Ising tree of seven spins with a uniform cavity mode

With Pauli matrices X, Y, Z, and no cut-off on the quanta, whose energy is the unit,
H = h + a†a + gV(a + a†), g = 0.2,
h = 0.25(X₁ + X₂ + X₃ + X₄ + X₅ + X₆ + X₇) + Z₁Z₂ + Z₂Z₃ + Z₂Z₇ + Z₃Z₄ + Z₃Z₅ + Z₃Z₆,
V = X₁ + X₂ + X₃ + X₄ + X₅ + X₆ + X₇.
Enclose the lowest energy E.

Bounds are rounded outwards (lower ones down, upper ones up). Gaps come from the printed numbers.

h has the lowest level −6.173. With |A|² = A†A, dropping |a + gV|² leaves h − 0.04V² ≥ −6.603, where
V² = 7 + 2(X₁X₂ + X₁X₃ + X₁X₄ + X₁X₅ + X₁X₆ + X₁X₇ + X₂X₃ + X₂X₄ + X₂X₅ + X₂X₆ + X₂X₇ + X₃X₄ + X₃X₅ + X₃X₆ + X₃X₇ + X₄X₅ + X₄X₆ + X₄X₇ + X₅X₆ + X₅X₇ + X₆X₇).
The bound ignores the commutators
C = [h, V] = 2i(Y₁Z₂ + Z₁Y₂ + Y₂Z₃ + Z₂Y₃ + Y₂Z₇ + Z₂Y₇ + Y₃Z₄ + Z₃Y₄ + Y₃Z₅ + Z₃Y₅ + Y₃Z₆ + Z₃Y₆),
D = [V, C] = 8(Y₁Y₂ − Z₁Z₂ + Y₂Y₃ − Z₂Z₃ + Y₂Y₇ − Z₂Z₇ + Y₃Y₄ − Z₃Z₄ + Y₃Y₅ − Z₃Z₅ + Y₃Y₆ − Z₃Z₆),
C†C = 48 + 8(X₁X₂ + Y₁Y₃ + Z₁Z₃ + Y₁Y₇ + Z₁Z₇ + X₂X₃ + Y₂Y₄ + Z₂Z₄ + Y₂Y₅ + Z₂Z₅ + Y₂Y₆ + Z₂Z₆ + X₂X₇ + X₃X₄ + X₃X₅ + X₃X₆ + Y₃Y₇ + Z₃Z₇ + Y₄Y₅ + Z₄Z₅ + Y₄Y₆ + Z₄Z₆ + Y₅Y₆ + Z₅Z₆) + 8(Y₁Z₂Y₃Z₄ + Y₁Z₂Z₃Y₄ + Z₁Y₂Y₃Z₄ + Z₁Y₂Z₃Y₄ + Y₁Z₂Y₃Z₅ + Y₁Z₂Z₃Y₅ + Z₁Y₂Y₃Z₅ + Z₁Y₂Z₃Y₅ + Y₁Z₂Y₃Z₆ + Y₁Z₂Z₃Y₆ + Z₁Y₂Y₃Z₆ + Z₁Y₂Z₃Y₆ + Y₂Y₃Z₄Z₇ + Y₂Z₃Y₄Z₇ + Z₂Y₃Z₄Y₇ + Z₂Z₃Y₄Y₇ + Y₂Y₃Z₅Z₇ + Y₂Z₃Y₅Z₇ + Z₂Y₃Z₅Y₇ + Z₂Z₃Y₅Y₇ + Y₂Y₃Z₆Z₇ + Y₂Z₃Y₆Z₇ + Z₂Y₃Z₆Y₇ + Z₂Z₃Y₆Y₇).

Eigenstates have ⟨[H, Va]⟩ = ⟨(C − V)a − gV²⟩ = 0. Adding cg times this and its adjoint turns the square into |a + g(1 − c)V − gcC|², and leaves h − g²[(1 + c²)V² − c(1 − c)D + c²C†C]. Its lowest level, a lower bound on E for any c, is at least −6.525 at c = 0.05, −6.482 at 0.1, −6.473 at 0.15, −6.499 at 0.2 and −6.560 at 0.25 (near the best of eleven values tried, 50 ms in all). For c = 0.15 the operator is
h − 0.0409V² + 0.0051D − 0.0009C†C.

The adiabatic bound works with the coordinate q = (a + a†)/2 instead. The zero-point energy of an oscillator of frequency κ gives a†a ≥ (1 − κ²)q² − (1 − κ)/2, and what is left can be minimized at each q. The lowest level of h + 0.4qV is concave in q, so it lies above its chords, and its slope is at most 2.8 in size. At q = −1.6, −1.4, …, 1.6 it is at least −6.417, −6.265, −6.147, −6.063, −6.014, −6.001, −6.023, −6.081, −6.173, −6.3, −6.46, −6.653, −6.88, −7.141, −7.435, −7.764, −8.123. With κ = 0.45 the worst piece is −5.972 − 1.135q + 0.7975q² − 0.275, at q ≈ 0.712, so E ≥ −6.651. A finer and wider grid gives −6.647 at κ = 0.45, and a coherent state at q = 0.45 gives E ≤ −6.302.

Ritz gives −6.322 with 1 quantum, −6.367 with 2, −6.3853 with 4 and −6.3865780 with 8. From below, E ≥ x if every 128×128 pivot Fₙ = h + n − x − (n + 1)g²VFₙ₊₁⁻¹V is positive, where a completed square shows Fₙ ≥ n/2 for large n. With that and Ritz at 20 quanta, E is in [−6.3865793, −6.3865792] (0.4 s). Relative to the shift from h's level (≈ 0.214) the gaps are 101% (square), 40% (commutator) and 122% (adiabatic).

uncertified means | h | V² | D | C†C
lowest level at c = 0 | −6.05 | 13.81 | 47.62 | 109.29
at c = 0.15 | −6.05 | 13.82 | 46.91 | 109.94
Ritz state, with ⟨a†a⟩ ≈ 0.26 | −6.01 | 13.07 | 45.61 | 113.35

As g varies, with the lower bounds on the left:
g | square | commutator (c) | adiabatic (κ) | E | coherent state
0.05 | −6.195 | −6.187 (0.15) | −6.250 (0.92) | [−6.183, −6.182] | −6.177
0.1 | −6.264 | −6.232 (0.15) | −6.347 (0.8) | [−6.213, −6.212] | −6.193
0.15 | −6.390 | −6.317 (0.15) | −6.472 (0.65) | [−6.273, −6.272] | −6.228
0.2 | −6.603 | −6.473 (0.15) | −6.647 (0.45) | [−6.387, −6.386] | −6.302
0.3 | −7.704 | −7.501 (0.1) | −7.760 (0.1) | [−7.356, −7.355] | −7.276
0.4 | −10.454 | −10.321 (0.05) | −10.710 (0.05) | [−10.236, −10.235] | −10.215